Ground state of a quantum graph with one independent loop and eight Dirichlet ends

The wires are AB, AC, AD, BJ, CE, DF, EH, FG, GI, GJ, IK, KL, BO, CO, DO, EO, FO, IO, JO, KO of length 1. On each, the Hamiltonian is −d²/dx². At an end marked O, ψ = 0. At the vertices A to L, ψ is continuous and its outgoing slopes add up to zero. Bound the lowest level λ₁.

Bounds are rounded outwards (lower ones down, upper ones up), and the tabulated energies are rounded up. Gaps come from the printed bounds.

The total length is 20, and cutting EH or KL would isolate a part from O, so rearrangement onto an interval with one free end gives λ₁ ≥ π²/1600 ≥ 0.00616.

The torsion function w solves −w″ = 1. Its vertex values, named after the vertices, obey Σ(own − neighbour's)/ℓ = Σℓ/2, summed over a vertex's wires, of lengths ℓ:

6A − 2B − 2C − 2D = 3
−2A + 6B − 2J = 3
−2A + 6C − 2E = 3
−2A + 6D − 2F = 3
−2C + 6E − 2H = 3
−2D + 6F − 2G = 3
−2F + 6G − 2I − 2J = 3
−2E + 2H = 1
−2G + 6I − 2K = 3
−2B − 2G + 6J = 3
−2I + 6K − 2L = 3
−2K + 2L = 1

So (A, B, C, D, E, F, G, H, I, J, K, L) = (5, 4, 4, 4, 4, 4, 5, 5, 4, 4, 4, 5)/2.

wire | ℓ | w, with x from the first end | maximum | ∫w | ∫w²
AB | 1 | 5/2 − x²/2 | 5/2 at A | 7/3 | 5.467
AC | 1 | 5/2 − x²/2 | 5/2 at A | 7/3 | 5.467
AD | 1 | 5/2 − x²/2 | 5/2 at A | 7/3 | 5.467
BJ | 1 | 2 + x/2 − x²/2 | 17/8 at x = 1/2 | 25/12 | 4.342
CE | 1 | 2 + x/2 − x²/2 | 17/8 at x = 1/2 | 25/12 | 4.342
DF | 1 | 2 + x/2 − x²/2 | 17/8 at x = 1/2 | 25/12 | 4.342
EH | 1 | 2 + x − x²/2 | 5/2 at H | 7/3 | 5.467
FG | 1 | 2 + x − x²/2 | 5/2 at G | 7/3 | 5.467
GI | 1 | 5/2 − x²/2 | 5/2 at G | 7/3 | 5.467
GJ | 1 | 5/2 − x²/2 | 5/2 at G | 7/3 | 5.467
IK | 1 | 2 + x/2 − x²/2 | 17/8 at x = 1/2 | 25/12 | 4.342
KL | 1 | 2 + x − x²/2 | 5/2 at L | 7/3 | 5.467
BO | 1 | 2 − 3x/2 − x²/2 | 2 at B | 13/12 | 1.508
CO | 1 | 2 − 3x/2 − x²/2 | 2 at C | 13/12 | 1.508
DO | 1 | 2 − 3x/2 − x²/2 | 2 at D | 13/12 | 1.508
EO | 1 | 2 − 3x/2 − x²/2 | 2 at E | 13/12 | 1.508
FO | 1 | 2 − 3x/2 − x²/2 | 2 at F | 13/12 | 1.508
IO | 1 | 2 − 3x/2 − x²/2 | 2 at I | 13/12 | 1.508
JO | 1 | 2 − 3x/2 − x²/2 | 2 at J | 13/12 | 1.508
KO | 1 | 2 − 3x/2 − x²/2 | 2 at K | 13/12 | 1.508

For a positive function, the least value of −w″/w is a lower bound (Barta), so λ₁ ≥ 1/max w ≥ 0.4000. As a trial state, w gives λ₁ ≤ ∫w/∫w² ≈ 35.67/73.17, at most 0.4875.

Grounding one more vertex (ψ = 0 there) gives a lowest level of at most λ₂. The new torsion function peaks at 90/37 for A, 2.417 for B, 2.476 for C, 2.417 for D, 2.490 for E, 2.417 for F, 90/37 for G, 2.495 for H, 2.476 for I, 2.417 for J, 2.490 for K and 2.495 for L. With B grounded it has A = 1985/1258, C = 1026/629, D = 1008/629, E = 1142/629, F = 64/37, G = 2625/1258, H = 2913/1258, I = 1154/629, J = 752/629, K = 1206/629, L = 3041/1258 and peaks at L, so Barta gives λ₂ ≥ 0.413.

With more digits, the energy of w is 35.667/73.167 ≈ 0.48747, and its variance is 20/73.167 − 0.48747² ≈ 0.03572. Temple's inequality needs λ₂ above that energy, so 0.413 is of no use with w. Each further step solves −v″ = w and replaces w by v. The table gives its energy and variance, and Temple's bound both with λ₂ ≥ 0.413 and with λ₂ ≥ 0.621, which an exact count of levels proves.

step | upper | variance | lower, with 0.413 | with 0.621 | smaller gap/upper | time so far
1 | 0.4875 | 0.03572 | no bound | 0.2199 | 55% | <1 ms
2 | 0.48406 | 0.000122 | no bound | 0.48316 | 0.19% | 3 ms
3 | 0.48402786 | 1.3×10⁻⁶ | no bound | 0.4840183 | 0.0020% | 5 ms
4 | 0.48402751 | 1.7×10⁻⁸ | no bound | 0.48402738 | 2.7×10⁻⁵% | 7 ms